Diffusion coefficient of a lattice gas whose particles have two internal states

Each site of an infinite chain is empty (0) or holds one particle, in state X or Y. Strings of adjacent sites change at these rates:
X0 ⇌ 0X: 2 both ways
XY ⇌ YX: 2 both ways
X ⇌ Y: 2 forward, 3 back
XX ⇌ YY: 1 forward, 9/4 back
In equilibrium the sites are independent, and 0, X, Y have probabilities 2/7, 3/7, 2/7. Particles are conserved, so there is no gap: if nothing else is conserved, hydrodynamics predicts that a wave of small wave number k relaxes at the rate Dk². Bound the Green–Kubo coefficient D.

Bounds are rounded outwards (lower ones down, upper ones up). Percentages come from the printed bounds, and the one after “at least” is rounded down.

The density is 5/7, and the particle number's variance per site is χ = 10/49. By the Varadhan–Spohn formula, Dχ is the infimum of ΣPc(d + δG)². The sum is over the forward moves, of probability P, rate c and particle displacement d, and δG is the change in any weighted count G of local patterns. G = 0 gives Dχ ≤ (6/49)(2) = 12/49, so D ≤ 6/5.

Upper bounds. Let N count a pattern, with * for any site. Scaling one count optimally removes b²/A, where b = ΣPc·d·δG and A = ΣPc·δG². For G = N(XY) − N(YX), the flux Pc splits by (d, δG), apart from (0, 0), as (0, −2): 48/2401, (0, −1): 750/2401, (0, 1): 510/2401, (1, 0): 300/2401, (1, 1): 240/2401, (1, 2): 48/2401. The distinct gains from a pattern of up to 3 sites that contains no 0, alone or less its mirror image:
G | b | A | D ≤
N(XY) | 24/343 | 1653/2401 | 1.166
N(XXY) | 72/2401 | 0.4253 | 1.190
N(XYY) | 48/2401 | 0.3902 | 1.195
N(XY) − N(YX) | 48/343 | 1884/2401 | 1.078
N(XXY) − N(YXX) | 144/2401 | 0.4975 | 1.165
N(XYY) − N(YYX) | 96/2401 | 0.3604 | 1.179
Together, N(XY) − N(YX) and N(XXY) − N(YXX) have A = [[1884/2401,4140/16807], [4140/16807,58536/117649]] and b = (48/343, 144/2401). The weights −A⁻¹b = (−0.166, −0.0382) remove b·A⁻¹b, and give D ≤ 1.075.

Lower bounds. Take other reversible rates a, of either sign, on the same moves, such that forward minus backward rates in a window equal h(window less its last site) − h(window less its first). Then ΣPa·δG = 0 for every G, and Cauchy–Schwarz gives Dχ ≥ (ΣPad)²/Σ(Pa²/c).
With each rule padded to 2 sites (an odd extra site goes on the right), take a = 12 for X0→0X, 9 for XY→YX, 2 for XX→YX, 3 for XY→YY, −2 for XX→YY, and otherwise 0. Then h = 12[X], where brackets test a pattern. So Dχ ≥ (72/49)²/(108/7), and D ≥ 24/35.
With each rule padded to 3 sites (an odd extra site goes on the right), take a = 71 for X00→0X0, 71 for X0X→0XX, 71 for X0Y→0XY, 20 for XY0→YX0, 8 for XYX→YXX, 8 for XYY→YXY, 24 for 0XX→0YX, 24 for 0XY→0YY, −18 for XX0→XY0, −2 for XXX→XYX, −2 for XXY→XYY, −15 for YX0→YY0, −3 for YXX→YYX, −3 for YXY→YYY, −6 for XX0→YY0, 2 for XXX→YYX, 2 for XXY→YYY, and otherwise 0. Then h = 71[X*] − 24[XX] − 24[XY] + 36[YX] + 36[YY]. So Dχ ≥ (426/49)²/(123180/343), and D ≥ 1.031.

Optimizing over all patterns, or all such rates, within a window:
sites | independent choices of a | D ≥ | D ≤ | seconds
2 | 2 | 0.6857 | 1.0778 | <0.01
3 | 6 | 1.031 | 1.07362 | 0.01
4 | 19 | 1.0641 | 1.07346 | 0.1
5 | 55 | 1.07244 | 1.07345 | 1
6 | 168 | 1.07323 | – | 1

So 1.07323 ≤ D ≤ 1.07345, a width of 0.020% of the upper bound. The uncorrelated estimate G = 0 is too high by at least 11%. With the same rates at other densities (a on 5 sites, G on 4):
density | bound from G = 0 | D ≥ | D ≤
5/23 | 1.200 | 1.160 | 1.161
5/11 | 1.200 | 1.117 | 1.119
15/17 | 1.200 | 1.043 | 1.045
45/47 | 1.200 | 1.030 | 1.032